The 3dπ level of FB¹³⁺ at R = 0.8 bohr

An electron in ℝ³ has H = −½Δ − 9/r_A − 5/r_B in atomic units, with A and B fixed 0.8 apart. In ξ = (r_A+r_B)/0.8 and η = (r_B−r_A)/0.8, 3dπ has axial angular momentum m = 1, no node in ξ and one node in η. We enclose the 3dπ eigenvalue E.

Bounds are rounded outwards (lower ones down, upper ones up). Gaps and percentages come from the printed numbers, unless stated otherwise.

At R = 0 the level is the 3d state of charge 14, at −98/9. 2pπ and 3dπ never cross, so at large R they end at −81/8 (n = 2 on A) and −9/2 (n = 3 on A), 3dπ with parabolic numbers n₁ = 0, n₂ = 1.

With E = −(25/8)p², 2r_Ar_B(H−E) splits into
X = −∂(ξ²−1)∂ + 1/(ξ²−1) + p²(ξ²−1) − 11.2ξ on ξ > 1 and Y = −∂(1−η²)∂ + 1/(1−η²) + p²(1−η²) − 3.2η on |η| < 1.
Let α be X's lowest eigenvalue, and β Y's second. Both grow with p, and they cancel at the p of 3dπ. So any p and λ with α ≥ λ ≥ −β prove E ≥ −(25/8)p², and the reverse inequalities prove the reverse.

For a lower bound take p = 1.875 and λ = −8.2, and put ν = 11.2/2p = 224/75 and x = 3.75(ξ−1). Expand in Laguerre functions, f = √x e^(−x/2) Σ cₖLₖ⁽¹⁾(x), whose squared norms go as the binomials C(k+1,1). X is the diagonal 7.5(k+1) − ν(ν−1) − 11.2, plus D†D with D = x d/dx + x/2 − 149/75, minus 1.875/(x+7.5). D†D is a sum of squares that link neighbouring k. The last term is −1/4 plus more squares, since f²x/(x+7.5) is the minimum of (f−d)² + xd²/7.5 over a second series d with coefficients dₖ. Dropping the squares that reach k ≥ 2 can only lower X + 8.2. It leaves a diagonal tail ≥ 13.3 and this form, exact in the proof and rounded here:
−1.684c₀² + 11.63c₁² + (1.487c₀ + 2c₁)² + 0.25(c₀ − d₀)² + 0.5(c₁ − d₁)² + 0.06667(d₀ − d₁)².
Gaussian elimination, here and below on the exact form, gives the pivots 0.317 (d₀), 0.579 (c₀), 0.548 (d₁), 0.775 (c₁). Each negative one counts an eigenvalue under λ, and with no negative pivot, α ≥ −8.2.

On series Σ (2l+1)uₗPₗ⁽¹⁾(η) of associated Legendre functions, Y − 8.2 has the form Σ C(l+1,2)[(2l+1)(l²+l−11.4)uₗ² + 3.2(l+2)(uₗ−uₗ₊₁)² + 3.515625(l+2)(l+3)(uₗ−uₗ₊₂)²/(2l+3)]. Dropping the squares that reach l ≥ 6 leaves a tail ≥ 30.6 and this symmetric 5×5 band matrix:
l | diagonal | to l+1 | to l+2 | pivot
1 | −10.16 | −9.6 | −8.438 | −10.2
2 | −2.866 | −38.4 | −30.13 | 6.20
3 | 238.4 | −96 | −70.31 | 96.1
4 | 1092 | −192 | – | 327
5 | 3331 | – | – | 2860
With one negative pivot, β ≥ 8.2 and E ≥ −(25/8)(1.875)² ≥ −10.99.

For an upper bound keep every square, but set the coefficients with k ≥ 2 or l ≥ 6 to zero, which can only raise α and β. At p = 1.86, λ = −8.25 and ν = 280/93, X + 8.25 gives
−1.814c₀² + 11.25c₁² + (1.511c₀ + 2c₁)² + 2(0.5108c₁)² + 0.25(c₀ − d₀)² + 0.5(c₁ − d₁)² + 0.06720(d₀ − d₁)² + 0.2016d₁²,
which is about −0.89 at (d₀, c₀, d₁, c₁) = (4, 5, 0, −1), so α < −8.25. Y − 8.25 gives Σ C(l+1,2)[(2l+1)(l²+l−11.45)uₗ² + 3.2(l+2)(uₗ−uₗ₊₁)² + 3.4596(l+2)(l+3)(uₗ−uₗ₊₂)²/(2l+3)]:
l | diagonal | to l+1 | to l+2 | pivot
1 | −10.45 | −9.6 | −8.303 | −10.4
2 | −4.096 | −38.4 | −29.65 | 4.73
3 | 235.0 | −96 | −69.19 | 41.2
4 | 1219 | −192 | – | −994
5 | 3881 | – | – | 4227
With 2 negative pivots, β < 8.25 and E < −10.81.

Keeping N Laguerre and L Legendre terms, and tuning p, gives these bounds on E. The spreads are the distances between the two bounds on α, and on β, at the true p.
N | L | α spread | β spread | lower | upper | gap/(−E) | time
0 | 0 | – | – | −23.0 | none | – | 9 ms
2 | 3 | 0.02 | 2 | −12.8 | −10.8 | 18% | 8 ms
2 | 5 | 0.02 | 0.01 | −10.923 | −10.893 | 0.28% | 7 ms
3 | 7 | 7×10⁻⁵ | 8×10⁻⁶ | −10.898850 | −10.898770 | 0.00073% | 8 ms
4 | 9 | 2×10⁻⁶ | 2×10⁻⁹ | −10.8987945 | −10.8987927 | 1.7×10⁻⁵% | 9 ms
5 | 9 | 7×10⁻⁸ | 2×10⁻⁹ | −10.898793382 | −10.898793303 | 7.2×10⁻⁷% | 8 ms
The first row, with no squares, solves 4p + 5.6/p − 31.36/p² = 8.65. With long cuts but one whole group of squares omitted, the bound is −15.5 without 3.2(1−η) (42% too low), −14.3 without p²(1−η²) (31% too low), −12.5 without D†D (15% too low) and −10.966 without the differences of the dₖ (0.62% too low).

Uncertified, the eigenfunctions of X and Y for 3dπ have ⟨ξ⟩ = 1.761, ⟨ξ²⟩ = 3.357, ⟨η⟩ = −0.133 and ⟨η²⟩ = 0.388. So ⟨1/r_A⟩ = (5/2)(1.761 − 0.133)/(3.357 − 0.388) = 1.37, ⟨1/r_B⟩ = (5/2)(1.761 + 0.133)/(3.357 − 0.388) = 1.59. Their unrounded values give ⟨−½Δ⟩ = 9.42 and, by the virial theorem, dE/dR = 1.8.

Changing the number of η nodes from 1, cuts that reach a gap of 0.01% before rounding give:
level | ξ, η nodes | p | N | L | E
2pπ | 0, 0 | 2.3 | 2 | 6 | [−16.073, −16.072]
3dπ | 0, 1 | 1.9 | 3 | 6 | [−10.900, −10.898]
4fπ | 0, 2 | 1.4 | 4 | 7 | [−6.5159, −6.5157]
5gπ | 0, 3 | 1.1 | 4 | 7 | [−4.0361, −4.0356]
6hπ | 0, 4 | 0.94 | 5 | 8 | [−2.7598, −2.7596]